³⁵Cl in the s1/2–d3/2–f7/2 shell model with a surface delta force, spin 3/2

³⁵Cl is modelled as three protons and four neutrons outside an inert ²⁸Si core, in the finite basis of the orbits 1s1/2, 0d3/2 and 0f7/2 at ε = 0, 1.3 and 3.6 MeV. They interact only through the surface delta force −4πA δ(Ω₁₂), with all radial integrals set to 1 and A = 0.5 MeV. Bound E, the lowest of the 2,798 levels with spin I = 3/2 and either parity.

Bounds are rounded outwards (lower ones down, upper ones up). Gaps come from the printed numbers, and each set of other percentages is rounded to sum to 100%, counting any unlisted rest.

Some diagonal elements of the interaction V, in MeV:
d3/2–d3/2, J = 0…3: −1.00, −0.60, −0.20, −0.60
d3/2–f7/2, J = 2…5: −1.71, −0.57, −0.38, −0.73 (T = 0) and 0, −0.19, 0, −0.61 (T = 1)
f7/2–f7/2, J = 0…7: −2.00, −1.05, −0.48, −0.49, −0.23, −0.47, −0.12, −0.82
Between J = 0 pairs in s1/2, d3/2, f7/2, V ≈ [−0.50, −0.71, −1.00; −0.71, −1.00, −1.41; −1.00, −1.41, −2.00].

Average over all determinants of protons (s1/2)² (d3/2)¹, neutrons (s1/2)² (d3/2)². Pair counts times means of the unrounded V, isospin 0 then 1, are 3·(−0.500) + 3·(−0.500) for s1/2–s1/2, 3·(−0.750) + 9·(−0.250) for s1/2–d3/2 and 1.25·(−0.600) + 1.75·(−0.333) for d3/2–d3/2. With Σε = 3.9, this centroid, taken without regard to spin, is −4.93.

H is the sum over 21 pairs of V + (ε₁ + ε₂)/6, whose lowest eigenvalues, with their (J, T), are at least −2.758 (0⁺, 1), −1.711 (1⁺, 0), −0.898 (2⁻, 0) and −0.684 (4⁻, 0). So E ≥ 21·(−2.758) ≥ −57.92. By Sasaki's bound one pair state holds at most (7 − 1)/2 = 3 pairs, so filling the multiplets gives E ≥ 9·(−2.758) + 9·(−1.711) + 3·(−0.898) ≥ −42.92.

Minimizing ⟨H⟩ over two-body density matrices that obey necessary conditions gives a lower bound. Coupled to good angular momentum, the matrix has 47 entries, with ⟨I²⟩ = 15/4 (which fixes the spin only on average) and ⟨T²⟩ ≥ 3/4. D, Q and G require ⟨O†O⟩ ≥ 0 for O = aa, a†a† and a†a, and T1 and T2 require ⟨O†O + OO†⟩ ≥ 0 for a†a†a† and a†a†a, in blocks labelled by the rank, parity and isospin of O. Where a row's optimum clearly violates a block not yet imposed, one is named.
conditions | blocks, largest size | E ≥ | gap | violated eigenvalue | time
D | 18, 4 | −39.47 | 857% | G(1⁺, 0): −2.6 | 20 ms
DQ | 36, 4 | −39.47 | 857% | G(1⁺, 0): −2.5 | 30 ms
DG | 42, 5 | −11.92 | 94% | T2(3/2⁺, 1/2): −0.091 | 40 ms
DQG | 60, 5 | −11.92 | 94% | T2(3/2⁺, 1/2): −0.091 | 80 ms
+T1 | 93, 13 | −11.80 | 90% | T2(3/2⁺, 1/2): −0.093 | 0.1 s
+T2 | 132, 38 | −10.51 | 55% | – | 0.5 s
From above, diagonalization in the better parity sector (15,384 states, 0.6 s) gives −8.54. So −10.51 ≤ E ≤ −8.54 MeV, with the lower bound from the +T2 row, whose own certificate isn't printed. Gaps to that upper bound are shares of 3.61 MeV, the trial state's gain below the centroid.

In the trial state, the DQG certificate's squares make up its gap of 3.38 MeV (G 63%, D 37%). Of its 24 G blocks, these matter most. Listed, from unrounded values, are the lowest eigenvalue at the DQ optimum, the MeV lost if the block is dropped, its squares' value in the trial state, and the main transitions in its leading square.
block | eigenvalue | loss | value | transitions
(1⁺, 0) | −2.50 | 3.6 | 0.76 | 50% f7/2→f7/2, 42% d3/2→d3/2, 5% d3/2→s1/2
(1⁺, 1) | −0.50 | 1.0 | 0.64 | 50% f7/2→f7/2, 20% d3/2→s1/2, 19% d3/2→d3/2
(3⁻, 0) | −0.86 | 0.87 | 0.23 | 45% f7/2→s1/2, 33% f7/2→d3/2, 12% d3/2→f7/2
(2⁺, 0) | −1.79 | 0.54 | 0.23 | 71% d3/2→s1/2, 28% s1/2→d3/2
(3⁺, 0) | −1.30 | 0.27 | 0.10 | 98% f7/2→f7/2
(5⁻, 0) | −0.64 | 0.12 | 0.09 | 76% f7/2→d3/2, 24% d3/2→f7/2
(2⁻, 0) | −0.64 | 0.017 | 0.03 | 82% f7/2→d3/2, 18% d3/2→f7/2
(4⁻, 0) | −0.86 | 0.0088 | 0.02 | 91% f7/2→s1/2, 8% s1/2→f7/2

The orbits' occupations (uncertified), and the number of pairs in the fullest J = 0 isotriplet:
optimum | s1/2 | d3/2 | f7/2 | pairs
DQ | 2.00 | 2.08 | 2.92 | 15.99
DQG | 2.49 | 2.87 | 1.64 | 2.83
+T1 | 2.48 | 2.70 | 1.81 | 2.65
+T2 | 3.02 | 2.83 | 1.14 | 2.66
diagonalization | 3.24 | 3.10 | 0.67 | 2.53

With ⟨H⟩ ≤ −8.54 added, the last rung proves that the lowest state has, on average, 1.23 to 3.94 nucleons in s1/2, 1.24 to 4.73 in d3/2 and 0.11 to 2.76 in f7/2. So s1/2 holds at least 0.06 fewer than the 4 of simple filling.